Proving Temple's hypothesis for ¹Ag, ³B₃u and ¹B₃u in He₂H₂⁴⁺ (60° rhombus, R = 2.5 bohr)

Two electrons move in the continuum around fixed nuclei: He(1), H(1), He(2) and H(2) go round a rhombus of side R, whose angle at He(1) is 60°, where R = 2.5. In atomic units Ĥ = h₁ + h₂ + 1/r₁₂, with h = −∇²/2 − 2/r_He(1) − 1/r_H(1) − 2/r_He(2) − 1/r_H(2). Energies omit the nuclear repulsion, 1/2.5 + 4·2/2.5 + 4/4.33 ≈ 4.524. The point group is D2h, with He(1) at (2.17, 0, 0), H(1) at (0, 1.25, 0), He(2) at (−2.17, 0, 0) and H(2) at (0, −1.25, 0). In each of the sectors ¹Ag (totally symmetric), ³B₃u (transforming like x) and ¹B₃u, the levels are E₀ ≤ E₁ ≤ …, with each multiplet counted once. How much repulsion must a bound on E₁ keep for Temple's inequality to bound E₀?

Bounds are rounded outwards (lower ones and ρ down, upper ones up). Gaps and widths come from the printed numbers, and the gaps are rounded up.

For a normalized ψ of K symmetrized correlated Gaussians, λ = ⟨Ĥ⟩ is an upper bound and r = (Ĥ − λ)ψ is the residual. If λ < ρ ≤ E₁, then (Ĥ − E₀)(Ĥ − ρ) ≥ 0, which gives Temple's E₀ ≥ λ − ‖r‖²/(ρ − λ). Even with half its kinetic energy, h is certified to stay above −6.7. So with T the electrons' kinetic energy and any s > 0, Ĥ + c ≥ (T + s)/2 for c = 13.4 + s/2. Dividing the product by Ĥ + c discounts the residual's short wavelengths, and gives the weighted bound E₀ ≥ λ − μ(ρ + c)/(ρ − λ) for a certified μ ≥ 2⟨r|(T + s)⁻¹|r⟩. Both norms are rounded up far enough to cover the rounding of λ.

The states of h below −0.87 are counted by the eigenvalues above 1 of its Birman–Schwinger kernel. Expanding that in 2024 Sturmians, with a bound on the rest, shows that eigenvalue number 27 is at most 0.981, so there are only 26: 7×ag + 5×b₃u + 4×b₂u + 4×b₁u + 2×b₁g + 2×b₂g + b₃g + au. Gaussian orbitals |i⟩ approximate those, and b₃g + 3×ag + 2×b₃u + b₂u + b₁g + b₁u + b₂g more, marked °, allow for correlation. Bounds on their residuals prove h ≥ Σ eᵢ|i⟩⟨i| − 0.87(1 − P), where P projects on all 36. These are the main ones used below, with their radius about the centre of charge, their mean inverse distance from each kind of centre (which shows where they sit) and their e:

orbital | √⟨r²⟩ | ⟨1/r_He(1)⟩ | ⟨1/r_H(1)⟩ | e
1ag | 2.17 | 1.05 | 0.44 | −3.3107
1b₃u | 2.25 | 1.11 | 0.41 | −3.2761
2ag | 1.65 | 0.55 | 0.77 | −2.5258
2b₃u | 2.3 | 0.56 | 0.50 | −1.5920
3ag | 3.0 | 0.36 | 0.42 | −1.5236
3b₃u | 3.7 | 0.41 | 0.30 | −1.3851
5ag | 3.8 | 0.36 | 0.32 | −1.2083
5b₃u | 4.7 | 0.30 | 0.27 | −0.8954
6b₃u° | 3.5 | 0.70 | 0.34 | −0.7538
7b₃u° | 3.5 | 0.83 | 0.37 | −0.3042

Without repulsion a configuration has its bare energy, the sum of its e. A state with an electron outside P is only known to lie above −3.3107 − 0.87 = −4.1807, a ceiling on every bound from these orbitals. Bazley's projection restores part of the repulsion: by Cauchy–Schwarz, 1/r₁₂ is at least the operator that is (Q r₁₂ Q)⁻¹ on a set Q of configurations and 0 elsewhere, so that replacement lowers every level. A bound is set either by an eigenvalue of the matrix inside Q or by something left outside. Q starts from the lowest two configurations. Each later step adds the lowest one outside if that holds the bound down, and otherwise the one that gains most at that step. The first few give a certificate: with their bare energies D on a diagonal and a rounded matrix M ≥ Q r₁₂ Q, completing squares in D + M⁻¹ − x leaves as many negative ones as there are eigenvalues below x. That is done with the exact M⁻¹ and shown rounded, without terms under 0.0005, and rounding M and x can leave it a little below the table's row for the same configurations. The conclusions use each table's last row, and not these short certificates. Each table also shows how far below λ the two bounds on E₀ fall with that ρ, rounded up.

¹Ag has 10·11/2 (ag⊗ag) + 7·8/2 (b₃u⊗b₃u) + 5·6/2 (b₂u⊗b₂u) + 5·6/2 (b₁u⊗b₁u) + 3·4/2 (b₁g⊗b₁g) + 3·4/2 (b₂g⊗b₂g) + 2·3/2 (b₃g⊗b₃g) + 1·2/2 (au⊗au) = 129 configurations. With K = 256 (98 s), λ = −6.33489282, ‖r‖² = 0.0584, s = 2, c = 14.4 and μ = 3.91×10⁻⁷.

added to Q | its bare energy | ρ set by | ρ | ρ − λ | Temple gap | weighted gap
nothing |  | (1b₃u)² | −6.553 | −0.21810718 | no bound | no bound
(1ag)² | −3.3107 − 3.3107 = −6.6214 | Q's matrix | −6.242 | 0.09289282 | 0.629 | 0.00003434
(1b₃u)² | −3.2761 − 3.2761 = −6.5522 | 1ag 2ag | −5.837 | 0.49789282 | 0.118 | 0.00000673
1ag 2ag | −3.3107 − 2.5258 = −5.8365 | Q's matrix | −5.741 | 0.59389282 | 0.0984 | 0.00000571
1b₃u 3b₃u | −3.2761 − 1.3851 = −4.6612 | Q's matrix | −5.735 | 0.59989282 | 0.0974 | 0.00000565
1ag 3ag | −3.3107 − 1.5236 = −4.8343 | Q's matrix | −5.729 | 0.60589282 | 0.0964 | 0.00000560
(2ag)² | −2.5258 − 2.5258 = −5.0516 | Q's matrix | −5.724 | 0.61089282 | 0.0956 | 0.00000556
all 129 |  | Q's matrix | −5.676 | 0.65889282 | 0.0887 | 0.00000518

In this order it takes one configuration to lift ρ above λ. For the first three, with x = −5.746:

rows of M | rows of M⁻¹, to four decimals | diagonal of D + M⁻¹ − x
2.64  −1.49  0.14 | 0.5572  0.3209  0.0516 | −0.3182
−1.49  2.69  −0.64 | 0.3209  0.5810  0.1323 | −0.2252
0.14  −0.64  2.47 | 0.0516  0.1323  0.4362 | 0.3457

The quadratic form is about 0.346(v₃ + 0.149v₁ + 0.383v₂)² − 0.326(v₁ − 0.924v₂)² + 0.0023v₂². Outside Q nothing is below (2ag)² at −5.0516, so E₁ ≥ −5.746, against the table's −5.741.

³B₃u has 10·7 (ag⊗b₃u) + 5·3 (b₂u⊗b₁g) + 5·3 (b₁u⊗b₂g) + 2·1 (b₃g⊗au) = 102 configurations. With K = 128 (25 s), λ = −6.3333030, ‖r‖² = 0.0791, s = 5, c = 15.9 and μ = 9.98×10⁻⁷.

added to Q | its bare energy | ρ set by | ρ | ρ − λ | Temple gap | weighted gap
nothing |  | 1b₃u 2ag | −5.802 | 0.5313030 | 0.149 | 0.0000190
1ag 1b₃u | −3.3107 − 3.2761 = −6.5868 | 1b₃u 2ag | −5.802 | 0.5313030 | 0.149 | 0.0000190
1b₃u 2ag | −3.2761 − 2.5258 = −5.8019 | Q's matrix | −5.426 | 0.9073030 | 0.0872 | 0.0000116
1ag 2b₃u | −3.3107 − 1.5920 = −4.9027 | Q's matrix | −5.418 | 0.9153030 | 0.0865 | 0.0000115
2ag 2b₃u | −2.5258 − 1.5920 = −4.1178 | Q's matrix | −5.412 | 0.9213030 | 0.0859 | 0.0000114
2ag 3b₃u | −2.5258 − 1.3851 = −3.9109 | Q's matrix | −5.410 | 0.9233030 | 0.0857 | 0.0000114
2ag 6b₃u° | −2.5258 − 0.7538 = −3.2796 | Q's matrix | −5.408 | 0.9253030 | 0.0855 | 0.0000114
all 102 |  | Q's matrix | −5.398 | 0.9353030 | 0.0846 | 0.0000113

Dropping the repulsion already gives ρ > λ. For the first three, with x = −5.419:

rows of M | rows of M⁻¹, to four decimals | diagonal of D + M⁻¹ − x
4.15  −0.53  0.29 | 0.2478  0.0444  −0.0161 | −0.9200
−0.53  2.75  −0.58 | 0.0444  0.3878  0.0739 | 0.0049
0.29  −0.58  2.87 | −0.0161  0.0739  0.3650 | 0.8813

The quadratic form is about −0.920(v₁ − 0.048v₂ + 0.017v₃)² + 0.882(v₃ + 0.083v₂)² + 0.0009v₂². Outside Q nothing is below 1b₃u 3ag at −4.7997, so E₁ ≥ −5.419, against the table's −5.418.

¹B₃u has 10·7 (ag⊗b₃u) + 5·3 (b₂u⊗b₁g) + 5·3 (b₁u⊗b₂g) + 2·1 (b₃g⊗au) = 102 configurations. With K = 256 (92 s), λ = −5.6310175, ‖r‖² = 0.0620, s = 5, c = 15.9 and μ = 2.11×10⁻⁶.

added to Q | its bare energy | ρ set by | ρ | ρ − λ | Temple gap | weighted gap
nothing |  | 1b₃u 2ag | −5.802 | −0.1709825 | no bound | no bound
1ag 1b₃u | −3.3107 − 3.2761 = −6.5868 | Q's matrix | −5.732 | −0.1009825 | no bound | no bound
1b₃u 2ag | −3.2761 − 2.5258 = −5.8019 | Q's matrix | −5.323 | 0.3080175 | 0.202 | 0.0000725
1ag 2b₃u | −3.3107 − 1.5920 = −4.9027 | Q's matrix | −5.300 | 0.3310175 | 0.188 | 0.0000676
1b₃u 5ag | −3.2761 − 1.2083 = −4.4844 | Q's matrix | −5.297 | 0.3340175 | 0.186 | 0.0000670
1ag 5b₃u | −3.3107 − 0.8954 = −4.2061 | Q's matrix | −5.294 | 0.3370175 | 0.184 | 0.0000665
1ag 7b₃u° | −3.3107 − 0.3042 = −3.6149 | Q's matrix | −5.290 | 0.3410175 | 0.182 | 0.0000657
all 102 |  | Q's matrix | −5.256 | 0.3750175 | 0.166 | 0.0000599

In this order it takes two configurations to lift ρ above λ. For the first three, with x = −5.301:

rows of M | rows of M⁻¹, to four decimals | diagonal of D + M⁻¹ − x
1.170  −0.374  −0.056 | 0.9068  0.1545  0.0573 | −0.3790
−0.374  2.454  −0.699 | 0.1545  0.4654  0.1206 | −0.0355
−0.056  −0.699  2.770 | 0.0573  0.1206  0.3926 | 0.7909

The quadratic form is about 0.791(v₃ + 0.072v₁ + 0.152v₂)² − 0.383(v₁ − 0.381v₂)² + 0.0016v₂². Outside Q nothing is below 1b₃u 3ag at −4.7997, so E₁ ≥ −5.301, against the table's −5.300.

Below, E₀ is enclosed by λ and the smallest gap. Separate Ritz calculations bound E₁ from above. The width of E₀'s enclosure is given relative to the ionization energy (the ion's ground energy, from a separate trial function, less this level's upper bound: −3.309 + 6.334 = 3.025 for ¹Ag, −3.309 + 6.333 = 3.024 for ³B₃u, −3.309 + 5.631 = 2.322 for ¹B₃u).

sector | leading configurations of E₀ → E₁ (uncertified) | E₀ | width | E₁ | E₁ − E₀
¹Ag | (1ag)² (54%) → (1b₃u)² (35%) | [−6.33489800, −6.33489282] | 0.00017% | [−5.676, −5.628] | [0.658, 0.707]
³B₃u | 1ag 1b₃u (over 99%) → 1b₃u 2ag (98%) | [−6.3333143, −6.3333030] | 0.00037% | [−5.398, −5.389] | [0.935, 0.945]
¹B₃u | 1ag 1b₃u (69%) → 1b₃u 2ag (65%) | [−5.6310774, −5.6310175] | 0.0026% | [−5.256, −5.189] | [0.375, 0.443]

The lowest triplet is ³B₃u, as the same methods give ³Ag ≥ −5.4292, ³B₂u ≥ −5.1571, ³B₁g ≥ −5.1229 and at least −4.8083 in every other sector.